Weighted clusters for the spin-1/2 Heisenberg model on the anisotropic J₁–J₂ square lattice, J = (0.2, 1, 0.8)

Spins 1/2 sit on the infinite anisotropic J₁–J₂ square lattice (chains coupled by rungs and diagonals). Its 2D cell has one site (A), and A(1,0) is A shifted by (1,0) cells. Each cell's four bonds form three symmetry classes:
class 1, J₁ = 0.2: A–A(1,0) (making chains)
class 2, J₂ = 1: A–A(0,1) (making chains)
class 3, J₃ = 0.8: A–A(1,1), A–A(1,−1) (second neighbours, making separate nets)
H = Σ J Sᵢ·Sⱼ counts each bond once, with ħ = 1. Bound the ground-state energy per site, e.

Bounds are rounded outwards (lower ones down, upper ones up). Gaps and percentages come from the printed numbers.

Let c₁, c₂, c₃ be the means of ⟨S·S⟩ over each class. Then e = 0.2 c₁ + c₂ + 1.6 c₃. Adding angular momenta shows 2c₂ ≥ −1 on a two-arm star (A, A(0,1), A(0,−1)), 2c₂ + 4c₃ ≥ −2 on a six-arm star (A, A(0,1), A(0,−1), A(1,1), A(1,−1), A(−1,1), A(−1,−1)) and c₁ + c₂ + c₃ ≥ −3/4 on a triangle (A, A(−1,0), A(0,1)). Multiplying by 0.05, 0.35 and 0.2 and summing gives e ≥ −0.9000.

Any state bounds e from above. These repeat a unit along the given cell vectors, perhaps with commuting or disjoint gates on top, so that interval arithmetic can evaluate them on the infinite lattice.
optimized unit | repeated by | e ≤
two unentangled spins | (1,0) (0,2) | −0.6 + 10⁻⁶
two spins with 8 commuting gates exp(−iθSᶻSᶻ), one a bond, in local axes | (1,0) (0,2) | −0.7215
one 16-site cluster | (3,2) (2,−4) | −0.6965
one 16-site cluster joined by four 4-site gates | (3,2) (2,−4) | −0.7303

For Anderson's cluster bound, spread one cell's total couplings, 0.2 for c₁, 1 for c₂ and 1.6 for c₃, over the matching terms in a cluster, to make an operator W. Averaged over its symmetry copies, ⟨W⟩ = e in the ground state, so e ≥ λ for its lowest eigenvalue λ. The weights can be tuned, and other terms added with weights that cancel over equivalent places, since neither changes that average. These are six of 50 clusters tried with tuned weights, each the best trade-off of bound and simplicity in its size range, except V, picked as a weaker contrast:
I, A with four of its eight neighbours: A, A(0,1), A(0,−1), A(−1,1), A(−1,−1)
II, A with six of its eight neighbours: A, A(0,1), A(0,−1), A(1,1), A(1,−1), A(−1,1), A(−1,−1)
III, a class-1 bond with nine of its ten neighbours: A, A(1,0), A(−1,0), A(0,1), A(0,−1), A(1,1), A(1,−1), A(−1,1), A(−1,−1), A(2,1), A(2,−1)
IV, A with its eight neighbours and four further sites: A, A(0,1), A(0,−1), A(1,0), A(−1,0), A(1,1), A(1,−1), A(−1,1), A(−1,−1), A(2,1), A(2,−1), A(−2,1), A(−2,−1)
V, a class-3 square with seven of its 17 neighbours and two further sites: A, A(1,1), A(2,0), A(1,−1), A(1,0), A(−1,0), A(3,0), A(−2,0), A(4,0), A(−1,1), A(−1,−1), A(3,1), A(3,−1)
VI, a class-1 bond with its ten neighbours and four further sites: A, A(1,0), A(−1,0), A(2,0), A(0,1), A(0,−1), A(1,1), A(1,−1), A(−1,1), A(−1,−1), A(2,1), A(2,−1), A(−2,1), A(−2,−1), A(3,1), A(3,−1)

The table has certified lower bounds on e, with the number of free weights in brackets. The gap is from a row's best bound to the best trial state's energy, relative to that energy's magnitude, 0.7303.
cluster | sites | bonds by class | equal weights | tuned weights | added pair terms | added four-site terms | gap | seconds
I | 5 | 2+2+2 | −0.9480 | none free | −0.9480 (1) | none free | 30% | <0.1
II | 7 | 4+2+4 | −0.8199 | none free | −0.8199 (1) | none free | 12% | <0.1
III | 11 | 8+6+10 | −0.8324 | −0.8041 (10) | −0.7998 (20) | not run | 9.5% | 0.5
IV | 13 | 10+6+12 | −0.8107 | −0.8009 (5) | −0.7905 (12) | not run | 8.2% | 0.9
V | 13 | 6+6+12 | −0.9990 | −0.9777 (5) | −0.9616 (14) | not run | 32% | 0.7
VI | 16 | 13+8+16 | −0.8083 | −0.7986 (8) | −0.7854 (21) | not run | 7.5% | 24
On VI, tuned weights close 12% of the gap from −0.8083 and added pair terms 17%. The 11 sites of III beat the 13 of V by 0.1618.

Number the sites of IV from 1 to 13. Each row's terms share its weight evenly.
for | terms | equal weight | mean in a ground state of that W | tuned weight
c₁ | 1–4, 1–5 | 0.04 | 0.215 | −0.466
c₁ | 2–6, 2–8, 3–7, 3–9 | 0.08 | 0.242 | 0.447
c₁ | 6–10, 7–11, 8–12, 9–13 | 0.08 | 0.240 | 0.219
c₂ | 1–2, 1–3 | 1/3 | −0.353 | 0.396
c₂ | 4–6, 4–7, 5–8, 5–9 | 2/3 | −0.363 | 0.604
c₃ | 1–6, 1–7, 1–8, 1–9 | 8/15 | −0.315 | 0.614
c₃ | 2–4, 2–5, 3–4, 3–5 | 8/15 | −0.298 | 0.453
c₃ | 4–10, 4–11, 5–12, 5–13 | 8/15 | −0.321 | 0.533
Equal weights let c₃ be −0.321 on 4–10 but −0.298 on the equivalent 2–4. Tuning gives these two terms the weights 0.13 and 0.11, and both means become −0.307 in a mixture of the tuned W's lowest states. For total Sᶻ = 1/2, 3/2, 5/2, 7/2, 9/2, W's lowest levels are −0.8010, −0.8010, −0.8010, −0.8009, −0.3973, and no other sector goes below the least of them. With these rounded weights, interval Cholesky factorization proves W ≥ −0.8010, so e ≥ −0.8010. The table's −0.8009 comes from a separate certificate, with the weights tuned to seven decimals.

That optimum still tells apart operators that the lattice makes equivalent. Added terms equalize the set below, the best of up to four tried, using two of the seven further free weights.
added terms | mean beforehand | weight
S·S on 2–10, 2–12, 3–11, 3–13 | 0.229 | 0.306
S·S on 4–5 | 0.189 | −0.442
S·S on 6–8, 7–9 | 0.231 | 0.136
The eight earlier weights are now −0.126, 0.136, 0.19, 0.06, 0.94, 0.117, 0.665, 0.818. With this rounding, W ≥ −0.7908, so e ≥ −0.7908, a gain of 0.0102. The table's −0.7905 comes from a separate certificate, with all twelve free weights tuned to seven decimals.

The best lower bound is the table's entry for VI with added pair terms, whose certificate isn't printed. So −0.7854 ≤ e ≤ −0.7303, which is 0.1303 to 0.1854 below the unentangled state's −0.6. Diagonalizing 18 sites with periods (4,−2) (1,4) gives an uncertified −0.7918, which the lower bound rules out for the infinite lattice.
uncertified mean | optimum of cluster VI | best trial state | difference × coefficient in e
c₁ | 0.2279 | 0.2277 | −0.00004
c₂ | −0.3509 | −0.3364 | 0.0145
c₃ | −0.3000 | −0.2747 | 0.0405
The last column adds up to 0.0550, which differs from cluster VI's gap of 0.0551 owing to rounding.

Retuning cluster IV, without added terms, at other values of J₁ gives these bounds, beside its uncertified means:
J₁ | e ≥ | c₁ | c₂ | c₃
−0.4 | −0.9397 | 0.23 | −0.35 | −0.31
−0.2 | −0.8930 | 0.23 | −0.35 | −0.31
0 | −0.8467 | 0.23 | −0.35 | −0.31
0.4 | −0.7559 | 0.22 | −0.35 | −0.31
0.6 | −0.7118 | 0.22 | −0.35 | −0.31
1 | −0.6431 | −0.11 | −0.02 | −0.32
Used as a trial state at another J₁, the original ground state has energy e + (c₁)(J₁ − 0.2), which can't be below that row's bound. Since e ≤ −0.7303, J₁ = 1 gives c₁ ≥ (−0.6431 + 0.7303)/0.8 ≥ 0.109.